Lowest energy at 6 flux quanta per cell in a square lattice with plane group p4

A spinless charge in the infinite plane has H = (−i∇ − A)² + V, with

V = 0.1 C₁ + 0.05 C₂ − 0.05 C₃
C₁ = cos x + cos y
C₂ = cos(2x + y) + cos(x − 2y)
C₃ = cos(2x − y) + cos(x + 2y)

Lengths are in units of a/2π and energies of (2πħ/a)²/2m, for a square of side a. Reciprocal vectors G = (h, j) have integer entries, and |G|² = h² + j². The field B = curl A is uniform, and B times the cell's area is 2π × 6. Bound the bottom E₀ of the spectrum.

Bounds are rounded outwards (lower ones down, upper ones up) unless marked ≈, and the factors exp(−X/2) and √(1 − exp(−X)) below are rounded up. Percentages come from the printed numbers.

The cell's area is 4π², so B ≈ 0.9549297, and without V the Landau levels are (2n + 1)B. Term by term V ≥ −(0.1×2 + 0.05×2 + 0.05×2) = −0.4, and subdividing the cell proves V ≥ v = −0.201. Hence E₀ ≥ B + v ≥ 0.753. By the diamagnetic inequality, E₀ is also at least its value with no field, which plane waves put above −0.011. To mix the two, let K = (−i∇ − A)² ≥ B and write H = 0.9K + (0.1K + V). The bracket is at least the bottom of −0.1∇² + V, which plane waves put above −0.080. So E₀ ≥ 0.9B − 0.080 ≥ 0.779, better than either.

Let P project on the lowest Landau level. It turns a wave exp(iG·r) into exp(−X/2) times a unitary, with X = |G|²/2B. These are the waves of V and V²:

wave | G² | sum of coefficients' sizes ≤ | X | exp(−X/2) ≤
C₁ | 1 | 2 | 0.524 | 0.770
C₂ | 5 | 2 | 2.618 | 0.271
C₃ | 5 | 2 | 2.618 | 0.271
C₄ = cos x cos y | 2 | 1 | 1.047 | 0.593
C₅ = cos 2x + cos 2y | 4 | 2 | 2.094 | 0.351
C₇ = cos(3x + y) + cos(x − 3y) | 10 | 2 | 5.24 | 0.073
C₈ = cos(3x − y) + cos(x + 3y) | 10 | 2 | 5.24 | 0.073
C₉ = cos 4x + cos 4y | 16 | 2 | 8.38 | 0.016
C₁₀ = cos 3x cos 3y | 18 | 1 | 9.425 | 0.009
C₁₁ = cos(4x + 2y) + cos(2x − 4y) | 20 | 2 | 10.5 | 0.006
C₁₂ = cos(4x − 2y) + cos(2x + 4y) | 20 | 2 | 10.5 | 0.006

So ‖PVP‖ ≤ 0.2×0.77 + 0.1×0.271 + 0.1×0.271 = 0.2082. Each wave leaks out of the level with amplitude √(1 − exp(−X)), so the squared coupling to higher levels is at most (0.2×0.639 + 0.1×0.963 + 0.1×0.963)² ≤ 0.1027. It's also at most ‖PV²P‖, and
V² = 0.015 + 0.015 C₄ + 0.0025 C₅ + 0.0075 C₇ − 0.0025 C₈ − 0.0025 C₉ − 0.005 C₁₀ + 0.00125 C₁₁ + 0.00125 C₁₂
makes that at most 0.015 + 0.015×0.593 + 0.005×0.351 + 0.015×0.073 + 0.005×0.073 + 0.005×0.016 + 0.005×0.009 + 0.0025×0.006 + 0.0025×0.006 ≤ 0.0273. The two blocks of H are at least B − 0.2082 ≥ 0.7467 and 3B + v ≥ 2.6637. The 2×2 matrix with that diagonal and squared coupling 0.0273 gives E₀ ≥ 0.732, which is no improvement. From above, the level's Gaussian state damps each wave by exp(−X). Centred at (1, 1)π, where C₁ ≈ −2.00, C₂ ≈ −2.00 and C₃ ≈ −2.00, it gives E₀ ≤ 0.837.

The unitaries for (1, 0) and (0, 1) commute up to exp(±2πi × 1/6), so they reduce to 6×6 clock and shift matrices, times phases exp(iθ₁) and exp(iθ₂). Now let P keep N levels. At each θ, Ritz's method gives an upper bound. Any E < (2N + 1)B + v is a lower one if no eigenvalue falls below it on subtracting [PV²P − (PVP)²]/[(2N + 1)B + v − E] (Schur). The best state's energy is stationary in θ, so a grid of half-spacing δ misses it by at most ½Σ|V(G)|(|h| + |j|)²δ² ≈ 1.00δ², an allowance that the lower bounds include.

N | (2N + 1)B + v | E₀ ≥ | E₀ ≤ | width/(B − E₀) | allowance for θ | time
1 | 2.66 | 0.8289 | 0.8321 | 2.6% | 1.0×10⁻⁵ | 1.3 s
2 | 4.57 | 0.82987 | 0.83058 | 0.57% | 1.0×10⁻⁵ | 1.5 s
4 | 8.39 | 0.83009 | 0.83028 | 0.15% | 1.0×10⁻⁵ | 2.3 s
8 | 16.03 | 0.830129 | 0.830143 | 0.011% | 1.0×10⁻⁵ | 3.8 s

So 0.830129 ≤ E₀ ≤ 0.830143, and the lattice lowers the energy by between 0.124786 and 0.124801. The lowest level's upper bound alone finds 98% of the proved 0.124786. At other fields:

flux quanta | B | E₀ | B − E₀
0 | 0 | [−0.011, −0.010] | [0.010, 0.011]
3 | 0.4775 | [0.391, 0.392] | [0.085, 0.087]
6 | 0.9549297 | [0.830129, 0.830143] | [0.124786, 0.124801]
12 | 1.9099 | [1.752, 1.753] | [0.156, 0.158]